H⁻ in a trap, lowest ³Pᵉ state: a lower bound from the local energy, built term by term

Electrons 1 and 2 move around a fixed nucleus of charge 1. Their distances from it are a and b, and from each other u, and ∇ acts on the coordinates of both. A harmonic trap of frequency 0.02 pulls both towards the nucleus. E is the lowest level with orbital angular momentum 1 and even parity. In atomic units
  H = −∇²/2 + V, with V = −1/a − 1/b + 1/u + a²/5000 + b²/5000.
A large variational calculation gives E ≈ −0.098593 (computed). The task is to prove a lower bound without a basis set.

The configurations are |a − b| ≤ u ≤ a + b. The cosines of the triangle's angles at 1, 2 and the nucleus are c₁ = (a² + u² − b²)/(2au), c₂ = (b² + u² − a²)/(2bu) and c = (a² + b² − u²)/(2ab). The Cartesian coordinates x₁, y₁, x₂, y₂ are measured from the nucleus. The lowest state with angular momentum 0 about the z axis is unique and has no nodes beyond those that its symmetry forces, so it is χ times a function of a, b and u that is symmetric in a and b, where χ = x₁y₂ − y₁x₂. As ∇²χ = 0, ∇²(χf) = χΔf, where Δf = ∇²f + 2∇χ·∇f/χ. Then
  |∇a|² = 1, |∇b|² = 1, |∇u|² = 2, ∇a·∇b = 0, ∇a·∇u = c₁, ∇b·∇u = c₂, Δa = 4/a, Δb = 4/b, Δu = 8/u.

The local energy of φ = χ exp(−S) is
  W = Hφ/φ = V + ΔS/2 − |∇S|²/2.
For any state ψ of this form, integration by parts gives ⟨ψ|H − W|ψ⟩ = ∫|∇ψ − ψ∇φ/φ|²/2 ≥ 0, so E ≥ inf W (Barta's inequality). Here S must be finite inside the region. It may have cusps, but no kink across a surface, which would add a delta function to W. W is concave in the coefficients of S, so optimizing them is a convex problem with one constraint for each configuration, and only a few constraints are active. Adding a multiple of f to S changes W at the rate Δf/2 − ∇S·∇f. It can raise the best bound by at most its coefficient times the sum of these rates, weighted by the active constraints' Lagrange multipliers. Limits are for ε → 0⁺. Where W diverges, the constraint is that its leading coefficient is not negative, and the rates are those of that coefficient. The rates use the printed coefficients. Multipliers and optimized values are only computed. The multipliers add up to 1, apart from those where W diverges, and negligible ones are left out. “Proved” means that W ≥ the bound, with its denominators cleared, was verified rigorously for all configurations by Bernstein subdivision. Proved bounds are rounded down, and the gaps and their percentages come from the bounds and E as printed.

Start with S = α(a + b) + βu + γ(a² + b²), for which
  W = (2α − 1)/a + (2α − 1)/b + (4β + 1)/u + 10γ − β² + a²/5000 + b²/5000 − (α + 2γa)²/2 − (α + 2γb)²/2 − βc₁(α + 2γa) − βc₂(α + 2γb).
With γ = −0.007, β = −0.05 and α = 0.53, E ≥ −0.127 is proved, which leaves a gap of 0.028 to the computed E.
At the optimum, the active constraints are:
  (1) a = 6, b = 6, u = 12 (in line on opposite sides of the nucleus): multiplier 0.57
  (2) a = 11.8, b = 2.16, u = 9.64 (in line on the same side of the nucleus): multiplier 0.43
Constraint (1) lies on a = 0.5u, b = 0.5u, where
  W = (8α + 4β − 3)/u + 10γ + u²/10000 − (α + β + γu)².

Each new term comes from a scan of simple ones, with constants sized from the variational wave function. Every candidate in turn is added, with all the coefficients roughly optimized, and one is picked by how much of the gap it closes, with a penalty for a long Δf. The other candidates shown are sampled afterwards, favouring those that gain, but leaving out any that beat it or nearly tie. Pairs of the candidates shown are tried too, though some may be skipped. A pair is kept only if it looks clearly better than those tried that include the term picked and have no tiny coefficient. The search also tries dropping a term that it added earlier, or changing any constant in it. These tries are reported only when they are adopted.

Round 1. About 110 candidates are tried for a term δf, including these:
  f = au/(50 + a + u) + bu/(50 + b + u).
  f = b²/(20 + a + u) + a²/(20 + b + u).
  f = b²/(50 + a + u)² + a²/(50 + b + u)².
  f = au/(20 + a + u) + bu/(20 + b + u).
One more from the sample is left out, because its weighted sum of rates is unreliable.
With all the coefficients optimized again:
  f | rates at (1), (2) | weighted sum | best δ | bound
  au/(50 + a + u) + bu/(50 + b + u) | −0.073, 0.14 | 0.019 | 0.35 | −0.1233
  b²/(20 + a + u) + a²/(20 + b + u) | 0.029, −0.17 | −0.057 | −0.49 | −0.1071
  b²/(50 + a + u)² + a²/(50 + b + u)² | 0.00024, −0.0015 | −0.00051 | −52 | −0.1085
  au/(20 + a + u) + bu/(20 + b + u) | −0.12, 0.22 | 0.026 | 0.20 | −0.1236
Keep b²/(20 + a + u) + a²/(20 + b + u), so that S = α(a + b) + βu + γ(a² + b²) + δ(b²/(20 + a + u) + a²/(20 + b + u)).
With δ = −0.5, γ = 0.008, β = −0.108 and α = 0.5035, E ≥ −0.1073 is proved, which leaves a gap of 0.0087.
At the optimum, the active constraints are:
  (1) a = 6.88, b = 6.52, u = 10.86 (108° apart as seen from the nucleus): multiplier 0.81
  (2) a = 6.4, b = 1.3, u = 5.1 (in line on the same side of the nucleus): multiplier 0.17
  (3) a = 15.8, b = 15.8, u = 27 (117° apart as seen from the nucleus): multiplier 0.02

Round 2. About 110 candidates are tried for a term ηf, including these:
  f = abu/(50 + a + b + u)³.
  f = au/(10 + a + b + u) + bu/(10 + a + b + u).
  f = ln(3 + a − b + u) + ln(3 − a + b + u), Δf = 4/(a(3 + a − b + u)) − 4/(b(3 + a − b + u)) + 8/(u(3 + a − b + u)) − 2(2 + c₁ − c₂)/(3 + a − b + u)² − 4/(a(3 − a + b + u)) + 4/(b(3 − a + b + u)) + 8/(u(3 − a + b + u)) − 2(2 − c₁ + c₂)/(3 − a + b + u)².
  f = au/(5 + a + u) + bu/(5 + b + u).
  f = au/(50 + a + u) + bu/(50 + b + u).
  f = abu/(20 + a + b + u)³.
With all the coefficients optimized again:
  f | rates at (1), (2), (3) | weighted sum | best η | bound
  abu/(50 + a + b + u)³ | −0.000042, 0.00012, −0.00019 | −0.000017 | −87 | −0.1062
  au/(10 + a + b + u) + bu/(10 + a + b + u) | −0.090, 0.39, −0.35 | −0.014 | −0.18 | −0.1051
  ln(3 + a − b + u) + ln(3 − a + b + u) | −0.051, 0.66, −0.050 | 0.070 | 0.010 | −0.1067
  au/(5 + a + u) + bu/(5 + b + u) | −0.144, 0.637, −0.487 | −0.018 | −0.18 | −0.1039
  au/(50 + a + u) + bu/(50 + b + u) | −0.050, 0.20, −0.34 | −0.013 | −0.14 | −0.1060
  abu/(20 + a + b + u)³ | −0.00019, 0.00072, −0.00029 | −0.000037 | −75 | −0.1056
Keep au/(5 + a + u) + bu/(5 + b + u), so that S = α(a + b) + βu + γ(a² + b²) + δ(b²/(20 + a + u) + a²/(20 + b + u)) + η(au/(5 + a + u) + bu/(5 + b + u)).
With η = −0.18, δ = −0.5, γ = 0.0079, β = −0.057 and α = 0.572, E ≥ −0.1041 is proved, which leaves a gap of 0.0055.
At the optimum, the active constraints are:
  (1) a = 6, b = 6, u = 11 (133° apart as seen from the nucleus): multiplier 0.69
  (2) a = 8.1, b = 2.2, u = 5.9 (in line on the same side of the nucleus): multiplier 0.26
  (3) a = 17.5, b = 17.5, u = 35 (in line on opposite sides of the nucleus): multiplier 0.05
  (4) a = 6 + ε, b = ε, u = 6 (electron 2 at the nucleus, in line on the same side of the nucleus): εW → 2α − 18δ/169 + 12η/11 − 1, multiplier 0.014

Round 3. Try other constants in the term b²/(20 + a + u) + a²/(20 + b + u), written as b²/(k + a + u) + a²/(k + b + u):
  k = 3: −0.1055
  k = 10: −0.1027
  k = 50: −0.1119
  k = 100: −0.1165
Keep k = 10, so that S = α(a + b) + βu + γ(a² + b²) + δ(b²/(10 + a + u) + a²/(10 + b + u)) + η(au/(5 + a + u) + bu/(5 + b + u)).
With η = −0.2, δ = −0.32, γ = 0.0068, β = −0.066 and α = 0.565, E ≥ −0.1029 is proved, which leaves a gap of 0.0043.
At the optimum, the active constraints are:
  (1) a = 10.08, b = 5.23, u = 10.14 (76° apart as seen from the nucleus): multiplier 0.73
  (2) a = 5.35, b = 2.05, u = 7.4 (in line on opposite sides of the nucleus): multiplier 0.27

Round 4. About 100 candidates are tried for a term ζf, including these:
  f = b(a − u)/(50 + a + u) + a(b − u)/(50 + b + u).
  f = abu/(20 + a + b + u)³.
  f = u²/(30 + u), Δf = 20/(30 + u) − 16u/(30 + u)² + 4u²/(30 + u)³.
  f = u²/(10 + a + b), Δf = 20/(10 + a + b) − 4u²/(a(10 + a + b)²) − 4u²/(b(10 + a + b)²) − 4u(c₁ + c₂)/(10 + a + b)² + 4u²/(10 + a + b)³.
  f = b²/(a + u) + a²/(b + u), Δf = 10/(a + u) − 4b²/(a(a + u)²) − 8b²/(u(a + u)²) − 4bc₂/(a + u)² + 2b²(3 + 2c₁)/(a + u)³ + 10/(b + u) − 4a²/(b(b + u)²) − 8a²/(u(b + u)²) − 4ac₁/(b + u)² + 2a²(3 + 2c₂)/(b + u)³.
With all the coefficients optimized again:
  f | rates at (1), (2) | weighted sum | best ζ | bound
  b(a − u)/(50 + a + u) + a(b − u)/(50 + b + u) | −0.043, 0.024 | −0.025 | −0.081 | −0.1018
  abu/(20 + a + b + u)³ | −0.00018, 0.00039 | −0.000026 | −19 | −0.1025
  u²/(30 + u) | 0.056, −0.023 | 0.035 | 0.057 | −0.1011
  u²/(10 + a + b) | 0.15, −0.22 | 0.050 | 0.038 | −0.1012
  b²/(a + u) + a²/(b + u) | −0.068, 0.34 | 0.042 | 0.0026 | −0.1027
Keep u²/(30 + u), so that S = α(a + b) + βu + γ(a² + b²) + δ(b²/(10 + a + u) + a²/(10 + b + u)) + η(au/(5 + a + u) + bu/(5 + b + u)) + ζu²/(30 + u).
With ζ = 0.06, η = −0.206, δ = −0.31, γ = 0.0062, β = −0.0863 and α = 0.569, E ≥ −0.1012 is proved, which leaves a gap of 0.0026.
At the optimum, the active constraints are:
  (1) a = 8, b = 3.8, u = 8.6 (86° apart as seen from the nucleus): multiplier 0.76
  (2) a = 11.5, b = 11.5, u = 22 (146° apart as seen from the nucleus): multiplier 0.13
  (3) a = 6.6, b = 2, u = 8.6 (in line on opposite sides of the nucleus): multiplier 0.08
  (4) a = 7.7, b = 3.7, u = 4 (in line on the same side of the nucleus): multiplier 0.03
  (5) a = 6 + ε, b = ε, u = 6 (electron 2 at the nucleus, in line on the same side of the nucleus): εW → 2α − 9δ/32 + 12η/11 − 1, multiplier 0.016

Round 5. About 80 candidates are tried for a term κf, including these:
  f = (a − b)²/(10 + u)², Δf = 8(a − b)/(a(10 + u)²) − 8(a − b)/(b(10 + u)²) + 4/(10 + u)² − 16(a − b)²/(u(10 + u)³) + 8(a − b)(c₂ − c₁)/(10 + u)³ + 12(a − b)²/(10 + u)⁴.
  f = (a − b)²/(5 + a + b), Δf = 8(a − b)/(a(5 + a + b)) − 8(a − b)/(b(5 + a + b)) + 4/(5 + a + b) − 4(a − b)²/(a(5 + a + b)²) − 4(a − b)²/(b(5 + a + b)²) + 4(a − b)²/(5 + a + b)³.
  f = (a − b)²/(50 + a + b), Δf = 8(a − b)/(a(50 + a + b)) − 8(a − b)/(b(50 + a + b)) + 4/(50 + a + b) − 4(a − b)²/(a(50 + a + b)²) − 4(a − b)²/(b(50 + a + b)²) + 4(a − b)²/(50 + a + b)³.
  f = ln(500 + a² + b² + u²), Δf = 4(5000 + 9a² + 9b² + 6u²)/(500 + a² + b² + u²)².
  f = au + bu, Δf = 8a/u + 4u/a + 8b/u + 4u/b + 2c₁ + 2c₂.
With all the coefficients optimized again:
  f | rates at (1), (2), (3), (4), (5) | weighted sum | best κ | bound
  (a − b)²/(10 + u)² | 0.0013, 0.0020, −0.0079, −0.011, −0.094 | −0.0012 | −0.62 | −0.10066
  (a − b)²/(5 + a + b) | 0.054, 0.071, −0.32, 0.18, −2.8 | −0.015 | −0.0037 | −0.10107
  (a − b)²/(50 + a + b) | 0.013, 0.027, −0.066, 0.046, −0.45 | 0.0023 | 0.016 | −0.10107
  ln(500 + a² + b² + u²) | 0.0058, −0.032, 0.0014, 0.024, 0 | 0.0011 | 0.27 | −0.10101
  au + bu | 2.3, −24, 4.9, 15, 12 | −0.34 | no gain (meaning under about 1% of what is left to gain)
Keep (a − b)²/(10 + u)², so that S = α(a + b) + βu + γ(a² + b²) + δ(b²/(10 + a + u) + a²/(10 + b + u)) + η(au/(5 + a + u) + bu/(5 + b + u)) + ζu²/(30 + u) + κ(a − b)²/(10 + u)².
With κ = −0.6, ζ = 0.086, η = −0.16, δ = −0.23, γ = 0.0056, β = −0.1047 and α = 0.528, E ≥ −0.1008 is proved, which leaves a gap of 0.0022.

So far, S = 0.528(a + b) − 0.1047u + 0.0056(a² + b²) − 0.23(b²/(10 + a + u) + a²/(10 + b + u)) − 0.16(au/(5 + a + u) + bu/(5 + b + u)) + 0.086u²/(30 + u) − 0.6(a − b)²/(10 + u)²
gives E ≥ −0.1008. The gap is 7.8% of the first one. Optimized, all the terms give −0.1007, and leaving out one that was added earlier would give:
  without b²/(10 + a + u) + a²/(10 + b + u): −0.1102
  without au/(5 + a + u) + bu/(5 + b + u): −0.1059
  without u²/(30 + u): −0.1023

The search went further. Those steps are left out, as each gained little or was not proved, but they did lead to a better bound. The best one proved is E ≥ −0.10057, which leaves a gap of 0.0020, and comes from
  S = 0.5222(a + b) − 0.1168u + 0.0055(a² + b²) − 0.22(b²/(10 + a + u) + a²/(10 + b + u)) − 0.154(au/(5 + a + u) + bu/(5 + b + u)) + 0.093u²/(30 + u) − 0.7(a − b)²/(10 + u)² + 0.08 ln(100 + u²).